Certifying the spin gap of a hexagonal prism in the attractive Hubbard model

The 12 sites have one orbital each, and the 18 bonds are 1–2–3–4–5–6, 7–8–9–10–11–12, 1–6, 1–7, 2–8, 3–9, 4–10, 5–11, 6–12 and 7–12. The Hamiltonian is H = −t Σ hᵢⱼ + U Σ nᵢ↑nᵢ↓, where hᵢⱼ = Σσ (c†ᵢσ cⱼσ + h.c.) hops along a bond. Here t = 1 and U = −2, so energies are in units of t.

For 11 electrons in this finite lattice model, E(S) is the lowest energy with total spin S. Which spin lies lowest, and by how much?

Bounds are rounded outwards (lower ones down, upper ones up, after a tiny safety margin that can shift even round values). Gaps and percentages come from the rounded numbers.

The one-electron levels are ±3, ±2 (twice), ±1 and 0 (four times), so 11 free electrons leave an open shell, with three in the four orbitals at 0. The table has the first four of the six possible spins.

S | multiplets | free electrons | E(S) ≤ (Lanczos vector)
1/2 | 339,768 | −16.00 | −22.091
3/2 | 283,140 | −16.00 | −21.249
5/2 | 94,380 | −15.00 | −19.359
7/2 | 13,728 | −12.00 | −15.224

The trial states suggest Δ = E(3/2) − E(1/2) ≈ 0.842, but a positive lower bound on Δ needs a lower bound on E(3/2) above −22.091. We minimize ⟨H⟩ over moments for which ⟨A†B⟩ is a positive semidefinite matrix, and verify the dual solution in interval arithmetic. The sector enters as ⟨A†Z⟩ = 0 for Z = Σnᵢ − 11 and the total Sᶻ − S and S⁺, which annihilate a multiplet's top state. Moments are averaged over the 24 permutations of the sites that preserve H. Rung 0 draws A and B from 1, cᵢσ, nᵢ, nᵢ↑nᵢ↓, cᵢ↑cᵢ↓ and the spins Sᵢ, and each later rung adds a family, all together with adjoints, spin-rotated images and i ↔ j.

rung | added | moments | seconds | E(1/2) ≥ | E(3/2) ≥ | Δ ≥ | Δ ≤
0 | – | 73 and 73 | 0.1 | −26.001 | −24.001 | −1.910 | 4.752
1 | nᵢ↓cᵢ↑ on the 12 sites | 101 and 101 | 0.1 | −23.345 | −22.126 | −0.035 | 2.096
2 | c†ⱼ↓cᵢ↑cᵢ↓ on the 18 bonds | 232 and 232 | 0.4 | −23.308 | −22.073 | 0.018 | 2.059
3 | nᵢcⱼ↑ on the 18 bonds | 443 and 443 | 1.1 | −22.735 | −21.706 | 0.385 | 1.486
4 | c†ᵢσ cⱼσ′ and cᵢσ cⱼσ′ on the 18 bonds | 656 and 656 | 1.7 | −22.733 | −21.705 | 0.386 | 1.484
5 | c†ₖ↓cᵢ↑cᵢ↓ on the 24 pairs i, k two bonds apart | 1038 and 1038 | 4.8 | −22.669 | −21.646 | 0.445 | 1.420
6 | nᵢcₖ↑ on the 24 pairs i, k two bonds apart | 1457 and 1457 | 14 | −22.574 | −21.509 | 0.582 | 1.325
7 | Sᶻᵢcⱼ↑ + S⁻ᵢcⱼ↓ on the 18 bonds | 1945 and 1945 | 45 | −22.559 | −21.497 | 0.594 | 1.310

Rung 2 is the first to prove Δ > 0, and the last bracket is 85% as wide as the expected gap. For the other spins, rung 0 without the condition on S⁺ gives E(S) ≥ −21.001 for all S ≥ 5/2. So the ground state is a doublet, and these bounds put every other spin at least 0.594 higher. The differences of each rung's two lower bounds, 1.219, 1.235, 1.029, 1.028, 1.023, 1.065 and 1.062 from rung 1 on, are only estimates. At rung 7, a rotation-invariant mixture with only ⟨S²⟩ ≥ 15/4 has 961 moments and gives E(3/2) ≥ −22.592, a loss of 1.095. Keeping Sᶻ = 3/2 but dropping the condition on S⁺ gives −21.497, with no loss at these digits.

Some uncertified moments at rung 7, beside the symmetry-averaged trial states', are:

moment | S = 1/2, optimum | S = 1/2, trial | S = 3/2, optimum | S = 3/2, trial
⟨Sᶻ₁⟩ | 0.042 | 0.042 | 0.125 | 0.125
⟨h₁₂⟩ | 0.938 | 0.991 | 0.931 | 1.037
⟨h₁₇⟩ | 0.684 | 0.568 | 0.704 | 0.504
electrons per orbital at −2.000 | 1.954 | 1.952 | 1.951 | 1.962
electrons per orbital at −1.000 | 1.901 | 1.898 | 1.871 | 1.932
electrons per orbital at 0.000 | 0.772 | 0.760 | 0.791 | 0.760
electrons per orbital at 1.000 | 0.050 | 0.080 | 0.030 | 0.053
electrons per orbital at 2.000 | 0.027 | 0.039 | 0.019 | 0.029

For other values of U the first rungs give these lower bounds on Δ.

U | E(1/2) ≤ | E(3/2) ≤ | difference | rung 1 | rung 2 | rung 3 | rung 4 | rung 5 | rung 6 | rung 7
−8 | −46.688 | −41.588 | 5.100 | 2.605 | 2.746 | 3.798 | 3.799 | 3.918 | 4.179 | 4.214
1 | −13.862 | −13.825 | 0.037 | −0.372 | −0.358 | −0.287 | −0.286 | −0.238 | −0.193 | −0.114
2 | −12.091 | −11.976 | 0.115 | −0.877 | −0.847 | −0.728 | −0.728 | −0.621 | −0.557 | −0.303
4 | −9.476 | −9.228 | 0.248 | −1.695 | −1.651 | −1.391 | −1.389 | −1.185 | −1.090 | −0.616
8 | −6.688 | −6.434 | 0.254 | −2.504 | −2.451 | −1.925 | −1.860 | −1.653 | −1.513 | −0.943
16 | −4.715 | −4.581 | 0.134 | −2.793 | −2.758 | −1.793 | −1.638 | −1.542 | −1.419 | −1.014